Ising model on the bcc lattice, with J₁, W and h

The infinite bcc lattice consists of the integer points (x, y, z) with all three coordinates even or all odd, with metric R² = x² + y² + z². Each site has a spin σ = ±1, and H = Σ J σᵢσⱼ + Σ W σᵢσⱼσₖ − Σ h σᵢ, counting each pair once, with couplings labelled by symmetry class. W acts on every image of the triangle (0,0,0), (2,0,0), (1,1,1) (12 per site).

class | R² | example | pairs per site
1 | 3 | (0,0,0) to (1,1,1) | 4

Bound the ground-state energy per site, E₀, for (J₁, W, h) = (4, −1, 1) and (3, 1, 22).

With spatial averages M = ⟨σ⟩, C = ⟨σᵢσⱼ⟩ and T = ⟨σᵢσⱼσₖ⟩, the energy per site is E = 4J₁C₁ + 12WT − hM. An inequality that holds in every state of a small cluster can be averaged over all the cluster's symmetry images. That makes it a linear constraint on these moments in any configuration, periodic or not. Below, a, b, c, … are the values on a cluster's sites, in order, and brackets give the classes of their pairs. Each step adds a constraint that the last optimum violates, and minimizes E again. The steps were picked from a wider search, with the final certificate known.

For (4, −1, 1), E = −M + 16C₁ − 12T. Term by term, E ≥ −29 at the moments (M, C₁, T) = (1, −1, 1).
On the pair a (0,0,0), b (1,1,1) [in class 1], L₁ = ⟨(1−a)(1−b)⟩ = 1 − 2M + C₁ ≥ 0. It was −2 at the last optimum; now linear programming gives E ≥ −28 at (0, −1, 1).
On the triangle a (0,0,0), b (2,0,0), c (1,1,1), add these lines, whose means follow the arrows:
  −(a + b) → −2M
  ac + bc → 2C₁
  −2abc → −2T
Over 2³ states the least sum is −2, so L₂ = 1 − M + C₁ − T ≥ 0. It was −1; now E ≥ −27 at (−1, −1, 1).
On the sites of L₁, L₃ = ⟨(1+a)(1+b)⟩ = 1 + 2M + C₁ ≥ 0. It was −2; now E ≥ −17 at (−1/3, −1/3, 1).
On the tetrahedron a (0,0,0), b (2,0,0), c (1,−1,1), d (1,1,1), add:
  ac + ad + bc + bd → 4C₁
  −2(abc + abd + acd + bcd) → −8T
Over 2⁴ states the least sum is −4, so L₄ = 1 + C₁ − 2T ≥ 0. It was −4/3; now E ≥ −16 at (0, −1, 0).
The certificate is E + 16 = (1/2)L₁ + 6L₄ + (19/2)(1 + C₁), in which no term is negative. From above, a search of periodic cells suggests σ = −1 only where x ≡ 0 mod 2 (2-site cell, B2 order). Per cell 8 of 8 pairs are antiparallel, which matches the optimum, so E₀ = −16.
Relative to the ordering energy (a uniformly random configuration’s energy minus this one’s), 16, the gap went 81%, 75%, 69%, 6.3%, 0, and dropping one constraint reopens it to 6.3% (L₄). Dropping just L₁ costs nothing. For general couplings the multipliers are h/2 on L₁, −6W on L₄ and (8J₁ + 12W − h)/2 on (1 + C₁). Varying h alone, the proof holds for 0 ≤ h ≤ 20. Above 20 the structure is beaten by σ = +1 everywhere, with moments (1, 1, 1).

For (3, 1, 22), E = −22M + 12C₁ + 12T. With L₁ to L₄, E ≥ −24 at (0, −1, −1).
On the sites of L₂, add:
  a + b → 2M
  ac + bc → 2C₁
  2abc → 2T
Over 2³ states the least sum is −2, so L₅ = 1 + M + C₁ + T ≥ 0. It was −1; now E ≥ −70/3 at (1/3, −1/3, −1).
On the sites of L₄, add:
  ac + ad + bc + bd → 4C₁
  2(abc + abd + acd + bcd) → 8T
Over 2⁴ states the least sum is −4, so L₆ = 1 + C₁ + 2T ≥ 0. It was −4/3; now E ≥ −22 at (1, 1, −1).
On the sites of L₂, add:
  −(a + b) → −2M
  −(ac + bc) → −2C₁
  2abc → 2T
Over 2³ states the least sum is −2, so L₇ = 1 − M − C₁ + T ≥ 0. It was −2; now E ≥ −17 at (1/2, 0, −1/2).
The certificate is E + 17 = (39/4)L₁ + (19/4)L₆ + (5/2)L₇. Take σ = −1 only where x + y + z ≡ 0 mod 4 (4-site cell, D0₃ order). Per cell 8 of 16 pairs are antiparallel, which matches the optimum, so E₀ = −17.
Relative to the ordering energy, 17, the gap went 41%, 37%, 29%, 0, and dropping one constraint reopens it to 76% (L₁), 37% (L₆) or 29% (L₇). The simpler choice of σ = −1 only where x ≡ 0 mod 2 (2-site cell, B2 order) has moments (0, −1, 0), so the certificate's nonzero term is L₇ = 2, and it lies (5/2)·2 = 5 above the lower bound.

The searches whose results were kept took 1 s.